Casimir bounds for spins 1/2 on a polyhedron of 14 triangles and 3 quadrilaterals

All 12 sites have spin s = 1/2. H = Σ J Sᵢ·Sⱼ over 27 bonds:
J = 4 on 1–2, 1–3, 2–3, 4–8, 4–9, 5–7, 5–9, 6–7, 6–8, 7–8, 7–9, 8–9
J = 1 on 4–5, 4–6, 5–6, 10–11, 10–12, 11–12
J = −1 on 1–5, 2–6, 3–4, 7–11, 7–12, 8–10, 8–12, 9–10, 9–11
Bound E₀, the lowest of its 4096 energies, by splitting H into solvable pieces.

Bounds are rounded outwards (lower ones down, upper ones up). Gaps, the slack and its shares come from the printed numbers.

If H is a sum of pieces, E₀ is at least the sum of their lowest eigenvalues. S(A) sums the spins on the sites A, so S(A)² = Σ s(s+1) + 2Σ Sᵢ·Sⱼ. Two such spins of sizes a and b, coupled to c (written a ⊗ b → c), have S(A)·S(B) = [c(c+1) − a(a+1) − b(b+1)]/2. Images are under the 6 symmetries generated by (1 2)(5 6)(8 9)(11 12) and (1 3)(4 5)(7 8)(10 11).

Minimizing each bond, E₀ ≥ −12×4×(1/2)×(1/2 + 1) − 9×(1/2)×(1/2) − 6×(1/2)×(1/2 + 1) = −42.75. That would need S₄·S(5,6,8,9) = −4×0.75 = −3, below its minimum −1.5.

A star is a site with some of its neighbours. A linear program shares the couplings among stars:
  0.5 S₄·S(5,6,8,9) ≥ −0.5×(1/2)×(2 + 1) = −0.75; likewise S₅·S(4,6,7,9) and S₆·S(4,5,7,8)
  2 S₇·S(5,6,8,9) ≥ −2×(1/2)×(2 + 1) = −3; likewise S₈·S(4,6,7,9) and S₉·S(4,5,7,8)
  2 S₁·S(2,3) ≥ −2×(1/2)×(1 + 1) = −2; likewise S₂·S(1,3) and S₃·S(1,2)
  1.5 S₄·S(8,9) ≥ −1.5×(1/2)×(1 + 1) = −1.5; likewise S₅·S(7,9) and S₆·S(7,8)
  0.5 S₁₀·S(11,12) ≥ −0.5×(1/2)×(1 + 1) = −0.5; likewise S₁₁·S(10,12) and S₁₂·S(10,11)
  −S₁·S₅ ≥ −(1/2)×(1/2) = −0.25; likewise S₂·S₆ and S₃·S₄
  −S₇·S₁₁ ≥ −(1/2)×(1/2) = −0.25; likewise S₇·S₁₂, S₈·S₁₀, S₈·S₁₂, S₉·S₁₀ and S₉·S₁₁
Pairs in several pieces get their full J: 2×2 = 4 on 1–2, 7–8; 2×0.5 = 1 on 4–5, 10–11; 2 + 1.5 + 0.5 = 4 on 4–8 (and pairs equivalent by symmetry). So E₀ ≥ −3×0.75 − 3×3 − 3×2 − 3×1.5 − 3×0.5 − 3×0.25 − 6×0.25 = −25.5. No weights do better: ⟨Sᵢ·Sⱼ⟩ = −0.5 on 1–2, 4–8, 10–11; 0.25 on 1–5, 7–11; −0.25 on 4–5, 7–8 (and images) obeys all such inequalities at this energy. But it makes S(1,2,3)² = 2.25 + 2×(−3×0.5) = −0.75, below its minimum 0.75.

Adding triangles:
  2 S(1,2,3)² ≥ 2×(1/2)×(3/2) = 1.5
  0.5 S(4,5,6)² ≥ 0.5×(1/2)×(3/2) = 0.375
  2 S(4,8,9)² ≥ 2×(1/2)×(3/2) = 1.5; likewise S(5,7,9)² and S(6,7,8)²
  0.5 S(10,11,12)² ≥ 0.5×(1/2)×(3/2) = 0.375
  −S₁·S₅ ≥ −(1/2)×(1/2) = −0.25; likewise S₂·S₆ and S₃·S₄
  −S₇·S₁₁ ≥ −(1/2)×(1/2) = −0.25; likewise S₇·S₁₂, S₈·S₁₀, S₈·S₁₂, S₉·S₁₀ and S₉·S₁₁
Subtract the squares' s(s+1) terms, 27×0.75 = 20.25. So E₀ ≥ 1.5 + 0.375 + 3×1.5 + 0.375 − 3×0.25 − 6×0.25 − 20.25 = −15.75. Bicliques such as S(4,7)·S(5,6,8,9) gain nothing.

S(A)², S(B)² and S(A)·S(B) commute, so mixed pieces are solvable too, bonded or not:
  2 S(1,2,3)² ≥ 2×(1/2)×(3/2) = 1.5
  0.5 S(4,5,6)² ≥ 0.5×(1/2)×(3/2) = 0.375
  2 S(4,8,9)² ≥ 2×(1/2)×(3/2) = 1.5; likewise S(5,7,9)² and S(6,7,8)²
  −S₇·S(11,12) + 0.25 S(11,12)² is least at 1/2 ⊗ 1 → 3/2: −0.5 + 0.25×2 = 0 [3 images]
  0.25 S(10,11,12)² ≥ 0.25×(1/2)×(3/2) = 0.1875
  −S₁·S₅ ≥ −(1/2)×(1/2) = −0.25; likewise S₂·S₆ and S₃·S₄
Pairs in several pieces get their full J: 2×0.5 = 1 on 10–11 (and pairs equivalent by symmetry). Subtract the squares' s(s+1) terms, 27.75×0.75 = 20.8125. So E₀ ≥ 1.5 + 0.375 + 3×1.5 + 0.1875 − 3×0.25 − 20.8125 = −15.

Any state's mean energy bounds E₀ from above. A collinear state with 2, 6, 9, 10 down frustrates 1–3, 4–5, 4–8, 5–7, 7–8, 8–10, 9–11, 11–12 and gives −8×1 − 11×0.25 + 4×0.25 + 4×1 = −5.75. In a coupled state Sᵢ acts as gᵢS(A) (projection theorem), with g = 1 at first. Joining A to B adds the energy K times the product S(A)·S(B), where K = Σ J gᵢgⱼ over the bonds between them:
  Align S(4,7) to 1: g = 1/2.
  Align S(5,8) to 1: g = 1/2.
  Align S(6,9) to 1: g = 1/2.
  S₁ with S₃, 1/2 ⊗ 1/2 → 0: product (0 − 0.75 − 0.75)/2 = −0.75, K = 4, energy −3.
  S(4,7) with S(5,8), 1 ⊗ 1 → 1: product (2 − 2 − 2)/2 = −1, K = 1×(1/2)×(1/2) + 3×4×(1/2)×(1/2) = 3.25, energy −3.25; g scales by 1/2 and 1/2.
  S₂ with S₁₂, 1/2 ⊗ 1/2 → 0: product (0 − 0.75 − 0.75)/2 = −0.75, K = 0, energy 0.
  S₁₀ with S₁₁, 1/2 ⊗ 1/2 → 0: product (0 − 0.75 − 0.75)/2 = −0.75, K = 1, energy −0.75.
  S(4,5,7,8) with S(6,9), 1 ⊗ 1 → 0: product (0 − 2 − 2)/2 = −2, K = 2×1×(1/4)×(1/2) + 6×4×(1/4)×(1/2) = 3.25, energy −6.5.
So E₀ ≤ −3 − 3.25 − 0.75 − 6.5 = −13.5, with S = 0.

method | certified E₀ | relative gap to −13.904
27 bonds | ≥ −42.750 | 207%
+ 294 stars | ≥ −25.500 | 83%
+ 16 triangles | ≥ −15.750 | 13%
+ 69 bicliques | ≥ −15.750 | 13%
12 pieces as above | ≥ −15.000 | 7.9%
SDP, ⟨O†O⟩ ≥ 0 for O linear in the spins (16 moments, <0.1 s) | ≥ −24.751 | 78%
SDP, O quadratic (286 moments, 0.2 s) | ≥ −14.205 | 2.2%
collinear | ≤ −5.750 | 59%
coupled | ≤ −13.500 | 2.9%
diagonalization (blocks ≤ 297, <0.1 s) | −13.905 to −13.904 | 0

Uncertified ⟨Sᵢ·Sⱼ⟩, averaged over images, in the ground state (coupled state in brackets): −0.248 (−0.250) on 1–2, 0.127 (0.000) on 1–5, −0.228 (−0.250) on 4–5, −0.244 (−0.250) on 4–8, −0.243 (−0.250) on 7–8, 0.059 (0.000) on 7–11, −0.246 (−0.250) on 10–11. The last split's slack, −13.904 + 15 = 1.096, divides among its pieces by how far their means in that state (from unrounded correlations) exceed their minima:
piece | mean | minimum | share with images
−S₇·S(11,12) + 0.25 S(11,12)² | 0.135 | 0 | 37%
−S₁·S₅ | −0.127 | −0.25 | 34%
2 S(4,8,9)² | 1.578 | 1.5 | 21%
0.5 S(4,5,6)² | 0.441 | 0.375 | 6%
2 S(1,2,3)² | 1.519 | 1.5 | 2%
0.25 S(10,11,12)² | 0.1929 | 0.1875 | <0.5%

Diagonalization finds S = 0 for the ground state. It puts other total spins, led by 1, above −13.818, so at least 0.086 higher.